Is the CCSD density matrix that of any state? Furazan (C₂H₂N₂O) with C–H at 1.6 Å, (12e, 11o)

The model geometry is planar C2v, with these bond lengths in Å: C1–C2 1.42; C1–N2, C2–N1 1.30; each N–O 1.33; C1–H1, C2–H2 1.07. Angles: N2–C1–C2 108°, H1–C1–C2 130°. From there C1–H1 and C2–H2 are set to 1.6 Å, the pieces moving rigidly. H is the Coulomb Hamiltonian of 12 electrons in the 11 natural orbitals of a ¹A₁ CASSCF/6-31G solution, with 12 inner orbitals (7 a₁, 5 b₂) kept full. This finite model is defined by its integrals in double precision, and its lower bounds say nothing about the continuum.

Orbitals (C2v labels; main atomic weights):
1 (b₁): π(N–O); O 2p 84%, N 2p 16%
2 (a₁): σ(C1–C2); C 2p 63%, C 2s 33%
3 (b₁): π(C–C, C–N); C 2p 75%, N 2p 21%
4 (a₁): σ(C–H); C 2p 44%, H 1s 42%
5 (b₂): σ(C–H); H 1s 46%, C 2p 35%
6 (a₂): π(C–N); N 2p 75%, C 2p 25%
7 (b₁): π*(C–N, N–O); N 2p 63%, C 2p 25%
8 (a₁): σ*(C–H); H 1s 57%, C 2p 28%
9 (b₂): σ*(C–H); H 1s 53%, C 2p 25%
10 (a₂): π*(C–C, C–N); C 2p 75%, N 2p 25%
11 (b₂): σ*(C1–C2); C 2p 68%, C 2s 26%

The determinant Φ with occupations |22222200000⟩ lies at −260.1975 hartree. E is H's lowest singlet eigenvalue, in millihartree (mEh) from there, and −E will be called the correlation energy. Which positivity conditions do the CCSD moments break, and does that take the CCSD energy below E?

Energy bounds are rounded outwards (lower ones down, upper ones up), and the Hartree–Fock, MP2, CCSD and CCSD(T) energies towards E. The bounds' gaps, and the percentages that follow, come from the printed numbers.

⟨H⟩ is linear in the one- and two-electron density matrices (the moments), so its minimum under conditions that every state obeys is a lower bound, here certified in interval arithmetic. The minimizing moments are called the optimum. With annihilators a, occupations n = a†a and their total N, ⟨B†B⟩ ≥ 0 for any linear combination B of monomials aa (D), a†a† (Q) or a†a (G). For aaa (T1) or a†aa (T2), the three-electron terms cancel in ⟨B†B + BB†⟩ ≥ 0. The moments are spin-invariant, and obey the sum rules ⟨X(N − 12)⟩ = ⟨XS_z⟩ = 0 for X = 1 or a†a.

Full CI (15,396 ¹A₁ functions) gives a state Ψ with the leading weights |22222200000⟩ 0.818, |22222020000⟩ 0.033, |22211201100⟩ 0.031, |22122110010⟩ 0.029, |22202202000⟩ 0.0091, |22220200200⟩ 0.0090. Ψ proves E ≤ −182.775 and is numerically exact, so a lower bound's gap to that is its own slack. MP2, CCSD (iterated from the CISD amplitudes) and CCSD(T) are floating-point values for the same H, on the restricted Hartree–Fock solution that Φ relaxes to. Its HOMO–LUMO gap is 0.58 hartree. In mEh from Φ, it lies at −0.247, MP2 at −119.868, CCSD at −180.821 and CCSD(T) at −182.354.

The CCSD moments are symmetrized matrix elements between its left (Λ) and right states. They obey the sum rules and give its energy, but since the two states differ, squares need not be positive. Like the optima, they are uncertified. In this selection, n with no arrow counts both spins, and S is an orbital's spin.
rounded mean of | Ψ | CCSD | DQG+T1+T2 | DQG
n₁ | 1.994 | 1.994 | 1.993 | 1.990
n₂ | 1.979 | 1.980 | 1.978 | 1.970
n₃ | 1.925 | 1.927 | 1.923 | 1.913
n₄ | 1.919 | 1.921 | 1.919 | 1.913
n₅ | 1.914 | 1.915 | 1.913 | 1.905
n₆ | 1.878 | 1.880 | 1.876 | 1.863
n₇ | 0.129 | 0.127 | 0.131 | 0.143
n₈ | 0.085 | 0.084 | 0.086 | 0.099
n₉ | 0.082 | 0.081 | 0.083 | 0.088
n₁₀ | 0.075 | 0.074 | 0.077 | 0.088
n₁₁ | 0.020 | 0.019 | 0.020 | 0.028
a†₇↑a†₇↓a₆↓a₆↑ | −0.185 | −0.186 | −0.185 | −0.203
a†₈↑a†₈↓a₄↓a₄↑ | −0.101 | −0.100 | −0.101 | −0.103
a†₉↑a†₉↓a₅↓a₅↑ | −0.100 | −0.099 | −0.100 | −0.106
S₄·S₅ | −0.026 | −0.027 | −0.027 | −0.028
S₈·S₉ | −0.026 | −0.027 | −0.026 | −0.029

An eigenvalue is the least value of a condition's mean square over B with coefficients of norm 1. For the CCSD moments:
condition | eigenvalue | its operator B
D | −0.00038 | 0.94 a₁₀↓a₁₀↑ − 0.23 a₉↓a₉↑ − 0.18 a₈↓a₈↑ − 0.16 a₇↓a₇↑ + …
Q | −0.00038 | 0.64 a†₃↑a†₆↓ − 0.64 a†₃↓a†₆↑ + 0.24 a†₄↑a†₅↓ − 0.24 a†₄↓a†₅↑ + 0.11 a†₂↑a†₅↓ + …
G | −0.00044 | 0.61 a†₃↑a₇↓ + 0.59 a†₆↑a₁₀↓ − 0.38 a†₅↑a₉↓ − 0.35 a†₄↑a₈↓ + …
T1 | −0.00026 | 0.75 a₁₀↑a₇↓a₁↑ − 0.57 a₁₀↓a₇↑a₁↑ − 0.18 a₁₀↑a₇↑a₁↓ + 0.18 a₁₀↓a₁₀↑a₆↑ − 0.13 a₁₀↑a₇↓a₃↑ + …
T2 | −0.00096 | 0.41 n₇↓a₆↑ + 0.39 n₇↑a₆↑ − 0.28 n₆↓a₆↑ − 0.26 a†₆↓a₇↓a₇↑ + 0.25 a†₁₀↓a₇↓a₃↑ + …

CCSD violates D, for example on orbitals 1 [π(N–O)], 3 [π(C–C, C–N)], 6 [π(C–N)], 7 [π*(C–N, N–O)] and 10 [π*(C–C, C–N)]. Take B₁ = a₆↑a₁↑, B₂ = a₆↑a₃↑ and B₃ = a₁₀↑a₇↑.
rounded mean of | Ψ | CCSD
B₁†B₁ = n₁↑n₆↑ | 0.93618 | 0.93714
B₂†B₂ = n₃↑n₆↑ | 0.90526 | 0.90502
B₃†B₃ = n₇↑n₁₀↑ | 0.00408 | 0.00205
B₁†B₂ = n₆↑a†₁↑a₃↑ | 0.00062 | 0.00103
B₁†B₃ = a†₁↑a†₆↑a₁₀↑a₇↑ | −0.01516 | −0.01379
B₂†B₃ = a†₃↑a†₆↑a₁₀↑a₇↑ | −0.04108 | −0.04147
For B = B₁ + 3B₂ + 61B₃, the last column gives ⟨B†B⟩ = 0.93714 + 9×0.90502 + 3721×0.00205 + 6×0.00103 − 122×0.01379 − 366×0.04147 = −0.14385, against 7.38412 in Ψ.

CCSD violates Q, for example on orbitals 3 [π(C–C, C–N)], 6 [π(C–N)] and 10 [π*(C–C, C–N)]. Take B₁ = a†₁₀↑a†₁₀↓, B₂ = a†₆↑a†₆↓ and B₃ = a†₃↑a†₃↓.
rounded mean of | Ψ | CCSD
B₁†B₁ = (1−n₁₀↑)(1−n₁₀↓) = 1 − n₁₀↑ − n₁₀↓ + n₁₀↑n₁₀↓ | 0.93828 | 0.93911
B₂†B₂ = (1−n₆↑)(1−n₆↓) = 1 − n₆↑ − n₆↓ + n₆↑n₆↓ | 0.04160 | 0.04035
B₃†B₃ = (1−n₃↑)(1−n₃↓) = 1 − n₃↑ − n₃↓ + n₃↑n₃↓ | 0.01434 | 0.01338
B₁†B₂ = a₁₀↓a₁₀↑a†₆↑a†₆↓ = a†₆↑a†₆↓a₁₀↓a₁₀↑ | −0.05800 | −0.05422
B₁†B₃ = a₁₀↓a₁₀↑a†₃↑a†₃↓ = a†₃↑a†₃↓a₁₀↓a₁₀↑ | −0.09215 | −0.09584
B₂†B₃ = a₆↓a₆↑a†₃↑a†₃↓ = a†₃↑a†₃↓a₆↓a₆↑ | 0.01770 | 0.01744
For B = B₁ − 4B₂ + 12B₃, the last column gives ⟨B†B⟩ = 0.93911 + 16×0.04035 + 144×0.01338 + 8×0.05422 − 24×0.09584 − 96×0.01744 = −0.02921, against 0.22204 in Ψ.

CCSD violates T1, for example on orbitals 1 [π(N–O)], 3 [π(C–C, C–N)], 6 [π(C–N)], 7 [π*(C–N, N–O)] and 10 [π*(C–C, C–N)]. Take B₁ = a₆↑a₃↑a₁↑ and B₂ = a₁₀↑a₇↑a₁↑ (braces are anticommutators).
rounded mean of | Ψ | CCSD
{B₁†, B₁} = n₁↑n₃↑n₆↑ + (1−n₁↑)(1−n₃↑)(1−n₆↑) = 1 − n₁↑ − n₃↑ − n₆↑ + n₁↑n₃↑ + n₁↑n₆↑ + n₃↑n₆↑ | 0.90243 | 0.90237
{B₂†, B₂} = n₁↑n₇↑n₁₀↑ + (1−n₁↑)(1−n₇↑)(1−n₁₀↑) | 0.00372 | 0.00185
{B₁†, B₂} = [n₁↑ + (1−n₁↑)]a†₃↑a†₆↑a₁₀↑a₇↑ = a†₃↑a†₆↑a₁₀↑a₇↑ | −0.04108 | −0.04147
In the last column the cross term's size exceeds the Cauchy–Schwarz limit √(0.90237×0.00185) = 0.04086. For B = B₁ + 20B₂, ⟨B†B + BB†⟩ = 0.90237 + 400×0.00185 − 40×0.04147 = −0.01643, against 0.74723 in Ψ.

The lower bounds L are:
conditions | L | gap over −E | seconds
DQ | −2555.573 | 1298% | 0.6
DQG | −212.005 | 16% | 0.6
DQG+T1 | −195.220 | 6.8% | 1.9
DQG+T1+T2 | −184.014 | 0.68% | 18
Each comes with an identity ⟨H⟩ − L = a sum of squares, which holds for any moments that obey the sum rules. Split by condition, the certificates found give, in mEh:
certificate | moments | D | Q | G | T1 | T2 | rounding | ⟨H⟩ − L
DQ | Ψ | 99.121 | 2273.676 | – | – | – | 0.001 | 2372.798
DQ | CCSD | 98.494 | 2276.259 | – | – | – | −0.001 | 2374.752
DQG | Ψ | 2.510 | 5.017 | 21.703 | – | – | 0.000 | 29.230
DQG | CCSD | 2.430 | 5.094 | 23.661 | – | – | −0.001 | 31.184
DQG+T1 | Ψ | 0.269 | 0.428 | 4.702 | 7.045 | – | 0.001 | 12.445
DQG+T1 | CCSD | 0.229 | 0.562 | 6.361 | 7.247 | – | 0.000 | 14.399
DQG+T1+T2 | Ψ | 0.021 | 0.055 | 0.295 | 0.059 | 0.807 | 0.002 | 1.239
DQG+T1+T2 | CCSD | 0.013 | 0.089 | 0.916 | 0.049 | 2.125 | 0.001 | 3.193

CCSD is at least 1.954 mEh above E (about 1.1% of −E), although no state has its moments. CCSD(T) is at least 0.421 mEh above E (about 0.23% of −E). MP2 is at least 62.907 mEh above E (about 34% of −E).